The four lowest ²P° levels of Si¹¹⁺, by Lehmann's method

Si¹¹⁺ has three electrons around a clamped point nucleus of charge Z = 14. In the continuum, H = Σᵢ(pᵢ²/2 − 14/rᵢ) + Σᵢ<ⱼ 1/rᵢⱼ hartree. The sector ²P° has spin 1/2, L = 1 and odd parity, with multiplets at E₁ ≤ E₂ ≤ …. Enclose E₁, E₂, E₃ and E₄.

Bounds and ranges are rounded outwards (lower ends down, upper ends up), with c and η rounded up. Gaps and the last table's ranges come from the printed numbers.

For a large nuclear charge Z, first-order perturbation theory gives:
order as Z → ∞ | configuration | energy | at Z = 14
1 | 1s²2p | −(9/8)Z² + 1.0935Z | −205.19
2 | 1s²3p | −(19/18)Z² + 0.8381Z | −195.16
3 | 1s²4p | −(33/32)Z² + 0.7462Z | −191.68
4 | 1s²5p | −(51/50)Z² + 0.7031Z | −190.08
5 | 1s²6p | −(73/72)Z² + 0.6794Z | −189.21

Lehmann's method needs a proved count of the ²P° levels below some ρ. Bazley's inequality 1/r₁₂ ≥ P(P r₁₂ P)⁻¹P gives solvable Hamiltonians below H, where P projects on pairs from a set of hydrogenic and compact Slater-type orbitals. All omitted orbitals of each l are lowered to the first of them (marked ≥) and feel no repulsion, so the lowest state that uses one is infinitely degenerate, and caps every bound.
orbitals | states | cap (core + omitted orbitals) | E₁ ≥ | E₂ ≥ | E₃ ≥ | E₄ ≥ | E₅ ≥
no repulsion | – | – | −220.5 | −206.889 | −202.125 | −199.92 | −198.723
1s, 2p–6p | 130 | ¹S + ≥7p at −191.556 | −208.515 | −197.935 | −194.262 | −192.569 | −191.651
1s, 2p–6p + 2 compact | 240 | ¹S + ≥7p at −190.041 | −206.832 | −196.367 | −192.729 | −191.049 | −190.136
1s, 2p–7p + 5 compact | 656 | ¹S + ≥8p at −189.238 | −206.280 | −195.948 | −192.354 | −190.689 | −189.784
1s, 2p–7p + 25 compact | 7536 | ¹S + ≥8p at −189.049 | −205.855 | −195.640 | −192.089 | −190.454 | −189.570
1s, 2p–10p + 25 compact | 10479 | ¹S + ≥11p at −188.326 | −205.854 | −195.637 | −192.081 | −190.442 | −189.553

From above, 600 Gaussians exp(−Σ aᵢⱼ rᵢ·rⱼ) times one component of a vector u, with u linear in the rᵢ, projected on ²P°, give E₁ ≤ −205.724695, E₂ ≤ −195.50021, E₃ ≤ −191.94616 and E₄ ≤ −190.3070. E₁ and E₂ are at least 10 apart; E₂ and E₃ are at least 3.4 apart; E₃ and E₄ are at least 1.5 apart; E₄ and E₅ are at least 0.75 apart. So exactly four levels lie below ρ = −189.553.

If (H − x)(H − ρ)/(H + c) is negative on a j-dimensional trial space, with H + c > 0, at least j levels lie between x and ρ. For normalized Ritz vectors ψᵢ with values Uᵢ, the inverse is needed only on Rᵢ = (H − Uᵢ)ψᵢ, and only from above (Goerisch). Split H into kinetic and potential energy, T + V. In this sector H ≥ −205.854, so a dilation gives 0.78T + V ≥ −205.854/0.78. Hence H + c ≥ 0.22(T + 40) for c = 272.8 ≥ 0.22 × 40 + 205.854/0.78. Heat kernels then give a matrix η ≥ ⟨Rᵢ,(T + 40)⁻¹Rⱼ⟩. As (ρ + c)/0.22 ≤ 379, level i loses about 379ηᵢᵢ/(ρ − Uᵢ) while that is well below the spacings. Otherwise a higher vector's loss can drag down the levels beneath it. The proved bounds solve the whole 4×4 problem, in ball arithmetic.
25 Gaussians (1.7 s):
  U₁ = −205.417, ‖R₁‖² = 6320, η₁₁ = 0.276, proved E₁ ≥ −253.4
  U₂ = −195.166, ‖R₂‖² = 8950, η₂₂ = 0.349, proved E₂ ≥ −223.9
  U₃ = −191.663, ‖R₃‖² = 7220, η₃₃ = 0.305, proved E₃ ≥ −212.8
  U₄ = −190.013, ‖R₄‖² = 8530, η₄₄ = 0.325, proved E₄ ≥ −211.4
80 Gaussians (5.9 s):
  U₁ = −205.715, ‖R₁‖² = 1880, η₁₁ = 0.00980, proved E₁ ≥ −205.946
  U₂ = −195.491, ‖R₂‖² = 2040, η₂₂ = 0.00903, proved E₂ ≥ −196.101
  U₃ = −191.936, ‖R₃‖² = 2040, η₃₃ = 0.00810, proved E₃ ≥ −194.37
  U₄ = −190.297, ‖R₄‖² = 2050, η₄₄ = 0.00837, proved E₄ ≥ −193.13
250 Gaussians (28 s):
  U₁ = −205.72451, ‖R₁‖² = 426, loss ≈ 379 × 2.10×10⁻⁴/16.2 = 0.0049, proved E₁ ≥ −205.72941
  U₂ = −195.5000, ‖R₂‖² = 399, loss ≈ 379 × 1.64×10⁻⁴/5.95 = 0.010, proved E₂ ≥ −195.5105
  U₃ = −191.9460, ‖R₃‖² = 393, loss ≈ 379 × 1.60×10⁻⁴/2.39 = 0.025, proved E₃ ≥ −191.9714
  U₄ = −190.3068, ‖R₄‖² = 392, loss ≈ 379 × 1.95×10⁻⁴/0.754 = 0.098, proved E₄ ≥ −190.4043
600 Gaussians (150 s):
  U₁ = −205.724695, ‖R₁‖² = 66.3, loss ≈ 379 × 1.46×10⁻⁵/16.2 = 3.4×10⁻⁴, proved E₁ ≥ −205.725037
  U₂ = −195.50021, ‖R₂‖² = 78.7, loss ≈ 379 × 1.80×10⁻⁵/5.95 = 0.0011, proved E₂ ≥ −195.50135
  U₃ = −191.94616, ‖R₃‖² = 92.0, loss ≈ 379 × 2.15×10⁻⁵/2.39 = 0.0034, proved E₃ ≥ −191.94956
  U₄ = −190.3070, ‖R₄‖² = 117, loss ≈ 379 × 2.46×10⁻⁵/0.754 = 0.012, proved E₄ ≥ −190.3194

Lower bounds with 600 Gaussians, and gaps relative to binding energies of about 18.3, 8.09, 4.54 and 2.90:
method | E₁ | E₂ | E₃ | E₄
comparison Hamiltonian | −205.854 (0.71%) | −195.637 (1.7%) | −192.081 (3.0%) | −190.442 (4.7%)
Lehmann without the weight 1/(H + c) | −346 (767%) | −230.6 (434%) | −209.9 (395%) | −208.4 (624%)
one vector, ρ = the next comparison level | −205.725199 (0.0028%) | −195.50213 (0.024%) | −191.95149 (0.12%) | −190.3194 (0.43%)
one vector, ρ = the bound just proved for the level above | −205.725193 (0.0027%) | −195.50207 (0.023%) | −191.95110 (0.11%) | −190.3194 (0.43%)
all four vectors together | −205.725037 (0.0019%) | −195.50135 (0.014%) | −191.94956 (0.075%) | −190.3194 (0.43%)
For E₁, moving ρ from −195.637 to −189.553 by including the higher vectors narrows the gap by a factor of 1.5.

The ²P° continuum starts at the lowest ¹S level of Si¹²⁺, which a separate calculation puts in [−187.40707, −187.40704]. The best enclosures follow, with each binding energy also written as 72/ν². The last two columns are the trial states', and uncertified.
i | Eᵢ | Eᵢ − E₁ | binding | ν | ⟨Σrᵢ⟩ | repulsion
1 | [−205.725037, −205.724695] | 0 | [18.31762, 18.31800] | [1.982564, 1.982585] | 0.628 | 14.24
2 | [−195.50135, −195.50021] | [10.2233, 10.2249] | [8.0931, 8.0944] | [2.98245, 2.98270] | 1.25 | 11.04
3 | [−191.94956, −191.94616] | [13.7751, 13.7789] | [4.5390, 4.5426] | [3.9812, 3.9828] | 2.12 | 9.911
4 | [−190.3194, −190.3070] | [15.405, 15.419] | [2.899, 2.913] | [4.971, 4.984] | 3.24 | 9.383